Raising a lower bound one three-body moment at a time: one C–N σ bond and one N–H σ bond of azetidine with its N–H9 bond stretched to 1.35 Å

Azetidine (C₃H₇N, SMILES C1CNC1, with its heavy atoms numbered from the left), with its N–H9 bond stretched from 1.01 to 1.35 Å. Bond lengths in Å: N–C4 1.47. We keep 4 electrons in 4 localized RHF/cc-pVDZ orbitals, and freeze the other 28. Filled in the mean field: 1 = σ(N–C4), 2 = σ(N–H9). Empty: 3 = σ*(N–H9), 4 = σ*(N–C4).

Let a_p and b_p remove an up and a down electron from orbital p, and E_pq = a_p†a_q + b_p†b_q. Then H = Σ h_pq E_pq + ½ Σ (pq|rs) (E_pq E_rs − δ_qr E_ps) is defined by these rounded integrals, with h_pq = h_qp and (pq|rs) = (qp|rs) = (rs|pq). Any others are set to zero. That can drop small repulsion integrals. With that and the rounding, this H is only a model of the active space. Energies are in millihartree.
h11 = −2398, h22 = −2058, h33 = −1512, h44 = −1354, h12 = −143, h13 = −35, h14 = −248, h23 = −289, h24 = −42, h34 = −38
(11|11) = 753, (11|22) = 436, (11|33) = 436, (11|44) = 664, (22|22) = 622, (22|33) = 592, (22|44) = 408, (33|33) = 611, (33|44) = 411, (44|44) = 650
(12|12) = 23, (13|13) = 22, (14|14) = 167, (23|23) = 175, (24|24) = 18, (34|34) = 20
(11|12) = 12, (11|13) = −7, (11|14) = 56, (11|23) = 135, (11|24) = 30, (11|34) = −4, (22|12) = 32, (22|13) = 27, (22|14) = 103, (22|23) = 39, (22|34) = 2, (33|12) = 21, (33|13) = 20, (33|14) = 112, (33|23) = 25, (33|24) = −5, (33|34) = −5, (44|12) = 3, (44|13) = −10, (44|14) = 17, (44|23) = 127, (44|24) = 24, (44|34) = −9
(12|13) = 20, (12|14) = 18, (12|23) = 12, (12|24) = 14, (12|34) = 16, (13|14) = 6, (13|23) = −3, (13|24) = 13, (13|34) = 18, (14|23) = 59, (14|24) = −9, (14|34) = −10, (23|24) = 5, (23|34) = −11, (24|34) = 16

E₀ is the lowest energy of this finite-basis H for N↑ = 2 up and N↓ = 2 down electrons. Write u_p = a_p†a_p and d_p = b_p†b_p for the occupations. ⟨H⟩ is linear in the moments, the expectation values of normal-ordered products, which make up the reduced density matrices (RDMs). As H is real, we can take the state to be real, so that a product and its adjoint have the same moment. We also average every state over exchanging up and down, so that ⟨d1⟩ = ⟨u1⟩ and so on. Minimizing ⟨H⟩ over all values of the moments that meet a chosen set of necessary conditions is a semidefinite program, and gives a lower bound (the variational 2-RDM method, or bootstrap).

The N-representability conditions that we impose are:
- Sum rules: ⟨(N↑ − 2)X⟩ = ⟨(N↓ − 2)X⟩ = 0, where X is 1, a_p†a_q or b_p†b_q.
- Products of occupations have the moments of some probability distribution over determinants. Any other moment has the box bounds ±0.5.
- The square O†O has ⟨O†O⟩ ≥ 0 for every real combination O of the operators in a chosen basis, so that their moment matrix ⟨A†B⟩ is positive semidefinite. It has a block for each way of changing N↑ and N↓, up to exchanging them: a†a (with b†b and 1), a†b, aa, ba, a†a†, a†b†, a and a†. Complete blocks give the P (pair), Q (hole pair) and G (particle–hole) conditions.

This H is small enough to diagonalize, so we do that first. To make a trial state, we take the main kets of the exact lowest state, and optimize and round their amplitudes. This trial state, which we don't normalize, gives an upper bound. In its kets, pq creates the singlet pair a_p†b_q† + a_q†b_p†, and pp creates a_p†b_p†.
ψ = 200|11 22⟩ − 31|11 33⟩ − 17|22 44⟩ + 3|12 34⟩ − 3|14 23⟩ + 3|33 44⟩ − 2|12 33⟩ − 2|12 44⟩ − 2|22 33⟩ − |11 34⟩
Its energy is U ≈ −5886.333, and its correlation energy, counted from its first ket, is 47. The orbitals hold 1.98, 1.95, 0.05 and 0.02 electrons. By the gap we mean U minus the lower bound, and by a gain or loss a rise or fall of the lower bound.

Let T be a product that moves one or two electrons, and let Π project on a pattern of occupations of some spin orbitals that T leaves alone, its spectators. The Cauchy–Schwarz inequality gives |⟨ΠT⟩| ≤ √(⟨ΠT†T⟩⟨ΠTT†⟩), which is the condition from a 2×2 moment matrix. For T = a1†a2, say, T†T = u2(1 − u1) and TT† = u1(1 − u2). So the right side has the probabilities of the determinants that ΠT acts on and leads to, and our distribution gives both. With one spectator for a T that moves two electrons, or two for a T that moves one, the left sides for all the patterns share a single new three-body moment z: the average of T times the spectators' occupations. Each confines z to an interval, and if the intervals don't meet, the minimizer is ruled out.

We start with these operators in the basis:
Complete blocks: a†a, a†b
The bound is then −5892.14.

At each step we add one three-body moment with its inequalities. A candidate's conflict is the highest lower end of its intervals minus the lowest upper end, which is never positive in a true state. We work it out for every new moment whose patterns can all occur. Where it is positive, we shortlist the moments with the largest conflicts, the best by a cheap score that uses ψ, and a few at random. We try each candidate by solving again, and keep the best. Those that we show or work through are picked afterwards: the winner, and a random sample of the others. Choices are made before rounding, and ties or very near ties are broken arbitrarily. Gains, losses and computed bounds follow from the rounded gaps, so a very small gain or loss shows as zero. Moments, matrix entries, weights and other diagnostics are each rounded from unrounded values, so they can disagree in the last digits, or show as zero when small. Numbers are computed in floating point unless they are called proved. Proved bounds are rounded outwards, and the windows between them come from the printed numbers, as do percentages. By the minimizer we mean the optimal moments, taken near their analytic centre if they aren't unique.

Step 1. The gap is 5.81. We try 15 candidates, and show 7.
The minimizer's likeliest determinants, leaving out mirror images, have these probabilities (and in ψ): u1u2d1d2 0.97 (0.97), u1u3d1d3 0.017 (0.023), u3u4d3d4 0.0082 (0.0002), u2u4d2d4 0.0026 (0.0070), u1u3d2d4 0.0007 (0.0009), u1u3d2d3 0.0003 (0.0001).
(a) Take T = a1†b1†b3a3 and z = ⟨u2T⟩. The minimizer has ⟨T⟩ = −0.084 (−0.01 in ψ; coefficient 44 in ⟨H⟩, counting every term with this moment).
For u2 = 1, |z| ≤ √(0.000053 × 0.97) = 0.007.
For u2 = 0, |⟨T⟩ − z| ≤ √(0.0082 × 0) = 0.000, so −0.084 ≤ z ≤ −0.084.
The conflict is 0.077, and adding z gains 1.95.
(b) Take T = a2†b2†b3a3 and z = ⟨u4T⟩. The minimizer has ⟨T⟩ = −0.156 (−0.151 in ψ; coefficient 350 in ⟨H⟩).
For u4 = 1, |z| ≤ √(0.0082 × 0.0026) = 0.005.
For u4 = 0, |⟨T⟩ − z| ≤ √(0.0167 × 0.971) = 0.127, so −0.283 ≤ z ≤ −0.029.
The conflict is 0.024, and adding z gains 1.74.
Other candidates:
T | spectators | conflict | gain
a1†a2†a4a3 | d3 | 0.017 | 0.02
a3†a4 | u2, d1 | 0.00076 | 0.00
a1†b1†b4a4 | u3 | 0.041 | 1.82
a2†b2†b3a3 | u1 | 0.024 | 1.74
a2†b2†b4a4 | u1 | 0.082 | 1.60
We keep T = a1†b1†b3a3 with spectator u2.

Step 2. The gap is 3.86. We try 15 candidates, and show 8.
Take T = a2†b2†b4a4 and z = ⟨u1T⟩. The minimizer has ⟨T⟩ = −0.068 (0.00 in ψ; coefficient 36 in ⟨H⟩).
For u1 = 1, |z| ≤ √(0.00015 × 0.97) = 0.012.
For u1 = 0, |⟨T⟩ − z| ≤ √(0.0048 × 0.000034) = 0.000, so −0.068 ≤ z ≤ −0.068.
The conflict is 0.056, and adding z gains 1.03.
Other candidates:
T | spectators | conflict | gain
a1†b1†b3a2 | u4 | 0.0093 | 0.31
a1†b1†b4a4 | u2 | 0.024 | 0.76
a2†b2†b3a3 | u1 | 0.012 | 0.66
a2†b2†b3a3 | u4 | 0.012 | 0.66
a1†b3†b2a4 | u2 | 0.0044 | 0.07
a2†b3†b2a3 | u4 | 0.00076 | 0.03
a1†b4†b3a2 | d1 | 0.0018 | 0.11
We keep T = a2†b2†b4a4 with spectator u1.

Step 3. The gap is 2.832. We try 15 candidates, and show 9.
The off-diagonal moments that lower the minimizer's energy most, relative to ψ, are ⟨a2†b2†b3a3⟩ = −0.158 (−0.151 in ψ; coefficient 350 in ⟨H⟩), ⟨a1†b1†b4a4⟩ = −0.091 (−0.084 in ψ; coefficient 334 in ⟨H⟩), ⟨d1a2†a3⟩ = −0.0020 (0.0000 in ψ; coefficient 540 in ⟨H⟩) and ⟨d2a1†a4⟩ = −0.0022 (0.0000 in ψ; coefficient 412 in ⟨H⟩).
(a) Take T = a1†b1†b4a4 and z = ⟨u2T⟩. The minimizer has ⟨T⟩ = −0.0907 (−0.084 in ψ; coefficient 334 in ⟨H⟩).
For u2 = 1, |z| ≤ √(0.006250 × 0.965) = 0.0777.
For u2 = 0, |⟨T⟩ − z| ≤ √(0.00154 × 0.0238) = 0.0061, so −0.0968 ≤ z ≤ −0.0846.
The conflict is 0.0069, and adding z gains 0.149.
(b) Take T = a2†b2†b4a3 and z = ⟨u1T⟩. The minimizer has ⟨T⟩ = −0.0113 (−0.005 in ψ; coefficient 20 in ⟨H⟩).
For u1 = 1, |z| ≤ √(0 × 0.96) = 0.0000.
For u1 = 0, |⟨T⟩ − z| ≤ √(0.0020 × 0.000059) = 0.0003, so −0.0116 ≤ z ≤ −0.0110.
The conflict is 0.0110, and adding z gains 0.000.
Other candidates:
T | spectators | conflict | gain
a2†a3 | d1, d2 | 0.0024 | 0.000
a1†b2†b3a3 | d1 | 0.015 | 0.001
a1†b2†b3a3 | d4 | 0.015 | 0.001
a1†b2†b4a4 | u2 | 0.010 | 0.000
a1†b2†b4a4 | u3 | 0.010 | 0.000
a2†b2†b4a3 | u4 | 0.011 | 0.000
a1†b4†b3a3 | u4 | 0.0012 | 0.016
We keep T = a1†b1†b4a4 with spectator u2.

Step 4. The gap is 2.683. We try 15 candidates, and show 10.
The minimizer's likeliest determinants, leaving out mirror images, have these probabilities (and in ψ): u1u2d1d2 0.96 (0.97), u1u3d1d3 0.024 (0.023), u2u4d2d4 0.0079 (0.0070), u1u3d3d4 0.0005 (0.0000), u1u2d1d3 0.0005 (0.0000), u3u4d3d4 0.0005 (0.0002), u2u3d3d4 0.0003 (0.0000).
(a) Take T = a1†a4 and z = ⟨d3d4T⟩. The minimizer has ⟨T⟩ = −0.0028 (0.0000 in ψ; coefficient −992 in ⟨H⟩), ⟨d3T⟩ = −0.0004 (0.0000 in ψ; coefficient 448 in ⟨H⟩) and ⟨d4T⟩ = 0.0005 (0.0000 in ψ; coefficient 68 in ⟨H⟩).
For d3 = 1 and d4 = 1, |z| ≤ √(0.00048 × 0.00053) = 0.0005.
For d3 = 1 and d4 = 0, |⟨d3T⟩ − z| ≤ √(0.00105 × 0.0244) = 0.0051, so −0.0055 ≤ z ≤ 0.0047.
For d3 = 0 and d4 = 1, |⟨d4T⟩ − z| ≤ √(0.0082 × 0.00022) = 0.0013, so −0.0008 ≤ z ≤ 0.0018.
For d3 = 0 and d4 = 0, |⟨T⟩ − ⟨d3T⟩ − ⟨d4T⟩ + z| ≤ √(0 × 0.96) = 0.0000, so 0.0029 ≤ z ≤ 0.0029.
The conflict is 0.0024, and adding z gains 0.001.
(b) Take T = a1†b1†b4a3 and z = ⟨d3T⟩. The minimizer has ⟨T⟩ = −0.0076 (0.000 in ψ; coefficient 24 in ⟨H⟩).
For d3 = 1, |z| ≤ √(0.00078 × 0.00048) = 0.0006.
For d3 = 0, |⟨T⟩ − z| ≤ √(0 × 0.96) = 0.0000, so −0.0076 ≤ z ≤ −0.0076.
The conflict is 0.0070, and adding z gains 0.000.
Other candidates:
T | spectators | conflict | gain
a1†a4 | d1, d2 | 0.0024 | 0.001
a2†a4 | d2, d3 | 0.0038 | 0.000
a1†b2†b1a2 | u3 | 0.0010 | 0.084
a1†b2†b3a4 | u2 | 0.015 | 0.091
a1†b2†b3a4 | d1 | 0.0035 | 0.049
a1†b2†b3a4 | d4 | 0.0035 | 0.049
a1†b2†b4a4 | u3 | 0.011 | 0.001
a1†b4†b3a2 | u4 | 0.00076 | 0.082
We keep T = a1†b2†b3a4 with spectator u2.

Step 5. The gap is 2.592. We try 15 candidates, and show 9.
(a) Take T = a1†a4 and z = ⟨d3d4T⟩. The minimizer has ⟨T⟩ = −0.0026 (0.0000 in ψ; coefficient −992 in ⟨H⟩), ⟨d3T⟩ = −0.0005 (0.0000 in ψ; coefficient 448 in ⟨H⟩) and ⟨d4T⟩ = 0.0005 (0.0000 in ψ; coefficient 68 in ⟨H⟩).
For d3 = 1 and d4 = 1, |z| ≤ √(0.00056 × 0.00059) = 0.0006.
For d3 = 1 and d4 = 0, |⟨d3T⟩ − z| ≤ √(0.00112 × 0.0241) = 0.0052, so −0.0057 ≤ z ≤ 0.0047.
For d3 = 0 and d4 = 1, |⟨d4T⟩ − z| ≤ √(0.0080 × 0.00030) = 0.0015, so −0.0010 ≤ z ≤ 0.0020.
For d3 = 0 and d4 = 0, |⟨T⟩ − ⟨d3T⟩ − ⟨d4T⟩ + z| ≤ √(0 × 0.96) = 0.0000, so 0.0026 ≤ z ≤ 0.0026.
The conflict is 0.0020, and adding z gains 0.001.
(b) Take T = a2†a4 and z = ⟨d1d2T⟩. The minimizer has ⟨T⟩ = −0.0033 (0.0000 in ψ; coefficient −168 in ⟨H⟩), ⟨d1T⟩ = −0.0035 (0.000 in ψ; coefficient 120 in ⟨H⟩) and ⟨d2T⟩ = −0.0035 (0.0000 in ψ; coefficient 0 in ⟨H⟩).
For d1 = 1 and d2 = 1, |z| ≤ √(0 × 0.96) = 0.0000.
For d1 = 1 and d2 = 0, |⟨d1T⟩ − z| ≤ √(0.00086 × 0.000020) = 0.0001, so −0.0036 ≤ z ≤ −0.0034.
For d1 = 0 and d2 = 1, |⟨d2T⟩ − z| ≤ √(0.00080 × 0.00020) = 0.0004, so −0.0039 ≤ z ≤ −0.0031.
For d1 = 0 and d2 = 0, |⟨T⟩ − ⟨d1T⟩ − ⟨d2T⟩ + z| ≤ √(0.00026 × 0.00022) = 0.0002, so −0.0039 ≤ z ≤ −0.0035.
The conflict is 0.0035, and adding z gains 0.004.
Other candidates:
T | spectators | conflict | gain
a1†a4 | d1, d2 | 0.0020 | 0.001
a1†b1†b3a2 | u3 | 0.0035 | 0.090
a1†b1†b3a2 | u4 | 0.0035 | 0.090
a1†b1†b3a2 | d4 | 0.0035 | 0.090
a1†b3†b2a4 | d1 | 0.0020 | 0.026
a1†b3†b2a4 | d4 | 0.0020 | 0.026
a1†b3†b4a2 | u4 | 0.0031 | 0.173
We keep T = a1†b3†b4a2 with spectator u4.

Step 6. The gap is 2.419. We try 16 candidates, and show 9.
(a) Take T = a1†b1†b3a2 and z = ⟨d2T⟩. The minimizer has ⟨T⟩ = −0.0036 (0.000 in ψ; coefficient 80 in ⟨H⟩).
For d2 = 1, |z| ≤ √(0.00032 × 0.00011) = 0.0002.
For d2 = 0, |⟨T⟩ − z| ≤ √(0.00066 × 0.000046) = 0.0002, so −0.0038 ≤ z ≤ −0.0034.
The conflict is 0.0032, and adding z gains 0.088.
(b) Take T = a1†b2†b3a3 and z = ⟨u2T⟩. The minimizer has ⟨T⟩ = 0.0158 (0.010 in ψ; coefficient −12 in ⟨H⟩).
For u2 = 1, |z| ≤ √(0.0000757 × 0.96) = 0.0085.
For u2 = 0, |⟨T⟩ − z| ≤ √(0.00083 × 0) = 0.0000, so 0.0158 ≤ z ≤ 0.0158.
The conflict is 0.0073, and adding z gains 0.014.
Other candidates:
T | spectators | conflict | gain
a1†a4 | d1, d2 | 0.0021 | 0.000
a1†a4 | d3, d4 | 0.0021 | 0.000
a2†a4 | d3, d4 | 0.0029 | 0.001
a1†b1†b3a2 | u3 | 0.0032 | 0.087
a1†b1†b3a2 | u4 | 0.0032 | 0.087
a2†b3†b4a4 | u1 | 0.0033 | 0.073
a2†b4†b3a3 | d2 | 0.00020 | 0.000
We keep T = a1†b1†b3a2 with spectator d2.

Step 7. The gap is 2.331. We try 13 candidates, and show 6.
The minimizer's likeliest determinants, leaving out mirror images, have these probabilities (and in ψ): u1u2d1d2 0.96 (0.97), u1u3d1d3 0.024 (0.023), u2u4d2d4 0.0073 (0.0070), u1u3d3d4 0.0007 (0.0000), u2u4d3d4 0.0005 (0.0000), u2u3d2d3 0.0003 (0.0001), u1u3d2d4 0.0003 (0.0009).
(a) Take T = a1†b1†b4a3 and z = ⟨u2T⟩. The minimizer has ⟨T⟩ = −0.00944 (0.000 in ψ; coefficient 24 in ⟨H⟩).
For u2 = 1, |z| ≤ √(0.00007418 × 0.964) = 0.00846.
For u2 = 0, |⟨T⟩ − z| ≤ √(0.00053 × 0) = 0.00000, so −0.00944 ≤ z ≤ −0.00944.
The conflict is 0.00098, and adding z gains 0.000.
(b) Take T = a2†b3†b4a4 and z = ⟨u1T⟩. The minimizer has ⟨T⟩ = −0.0037 (0.000 in ψ; coefficient 64 in ⟨H⟩).
For u1 = 1, |z| ≤ √(0.000020 × 0.00013) = 0.0001.
For u1 = 0, |⟨T⟩ − z| ≤ √(0.00074 × 0.00031) = 0.0005, so −0.0042 ≤ z ≤ −0.0032.
The conflict is 0.0031, and adding z gains 0.076.
Other candidates:
T | spectators | conflict | gain
a1†a4 | d1, d2 | 0.0022 | 0.000
a2†a4 | d3, d4 | 0.0029 | 0.001
a1†b3†b2a4 | d1 | 0.0015 | 0.010
a2†b3†b4a4 | d1 | 0.0031 | 0.075
We keep T = a2†b3†b4a4 with spectator u1.

Step 8. The gap is 2.255. We try 12 candidates, and show 8.
(a) Take T = a1†a2 and z = ⟨u3d1T⟩. The minimizer has ⟨T⟩ = 0.00364 (0.0022 in ψ; coefficient −572 in ⟨H⟩), ⟨d1T⟩ = 0.00285 (0.0013 in ψ; coefficient 48 in ⟨H⟩) and ⟨u3T⟩ = 0.00262 (0.0015 in ψ; coefficient 96 in ⟨H⟩).
For u3 = 1 and d1 = 1, |z| ≤ √(0.0001561 × 0.0243) = 0.00195.
For u3 = 1 and d1 = 0, |⟨u3T⟩ − z| ≤ √(0.000387 × 0.00098) = 0.00062, so 0.00200 ≤ z ≤ 0.00324.
For u3 = 0 and d1 = 1, |⟨d1T⟩ − z| ≤ √(0.00048 × 0.000035) = 0.00013, so 0.00272 ≤ z ≤ 0.00298.
For u3 = 0 and d1 = 0, |⟨T⟩ − ⟨d1T⟩ − ⟨u3T⟩ + z| ≤ √(0.00791 × 0.000373) = 0.00172, so 0.00011 ≤ z ≤ 0.00355.
The conflict is 0.00077, and adding z gains 0.020.
(b) Take T = a1†a4 and z = ⟨d3d4T⟩. The minimizer has ⟨T⟩ = −0.0027 (0.0000 in ψ; coefficient −992 in ⟨H⟩), ⟨d3T⟩ = −0.0004 (0.0000 in ψ; coefficient 448 in ⟨H⟩) and ⟨d4T⟩ = 0.0004 (0.0000 in ψ; coefficient 68 in ⟨H⟩).
For d3 = 1 and d4 = 1, |z| ≤ √(0.00034 × 0.00050) = 0.0004.
For d3 = 1 and d4 = 0, |⟨d3T⟩ − z| ≤ √(0.00113 × 0.0243) = 0.0052, so −0.0056 ≤ z ≤ 0.0048.
For d3 = 0 and d4 = 1, |⟨d4T⟩ − z| ≤ √(0.0081 × 0.00048) = 0.0020, so −0.0016 ≤ z ≤ 0.0024.
For d3 = 0 and d4 = 0, |⟨T⟩ − ⟨d3T⟩ − ⟨d4T⟩ + z| ≤ √(0 × 0.96) = 0.0000, so 0.0027 ≤ z ≤ 0.0027.
The conflict is 0.0023, and adding z gains 0.000.
Other candidates:
T | spectators | conflict | gain
a1†a2 | u4, d1 | 0.00078 | 0.020
a2†a4 | d1, d2 | 0.0030 | 0.000
a2†a4 | d3, d4 | 0.0030 | 0.000
a1†b2†b3a3 | u2 | 0.0045 | 0.008
a1†b2†b3a3 | u4 | 0.0045 | 0.008
a1†b3†b2a4 | d4 | 0.0018 | 0.005
We keep T = a1†a2 with spectators u3 and d1.

With 8 three-body moments, the bound is −5888.568 and the gap is 2.235. We stop here, because our limited search finds no candidate that gains much, though a wider one might. This is what each of the earlier moments is now worth:
T | spectators | gain when added | loss if removed now
a1†b1†b3a3 | u2 | 1.95 | 0.744
a2†b2†b4a4 | u1 | 1.03 | 0.624
a1†b1†b4a4 | u2 | 0.149 | 0.060
a1†b2†b3a4 | u2 | 0.091 | 0.017
a1†b3†b4a2 | u4 | 0.173 | 0.154
a1†b1†b3a2 | d2 | 0.088 | 0.103
a2†b3†b4a4 | u1 | 0.076 | 0.073
Adding all the 232 other such moments whose patterns can all occur would leave a gap of 2.151.
For comparison, complete P, Q and G conditions with our distribution over determinants but none of these inequalities would leave a gap of 1.472. Adding the T1 and T2 conditions as well, ⟨O†O + OO†⟩ ≥ 0 for every cubic O, would leave 0.346.

The sum-of-squares certificate for the conditions that we chose, rounded to rational numbers and verified in exact arithmetic, proves E₀ ≥ −5888.569.

With the trial state, we have proved −5888.569 ≤ E₀ ≤ −5886.333, a window of 2.236, or 4.8% of ψ's correlation energy. Our earlier diagonalization gave E₀ ≈ −5886.679, so the lower bound is off by 1.890 and the upper by 0.346.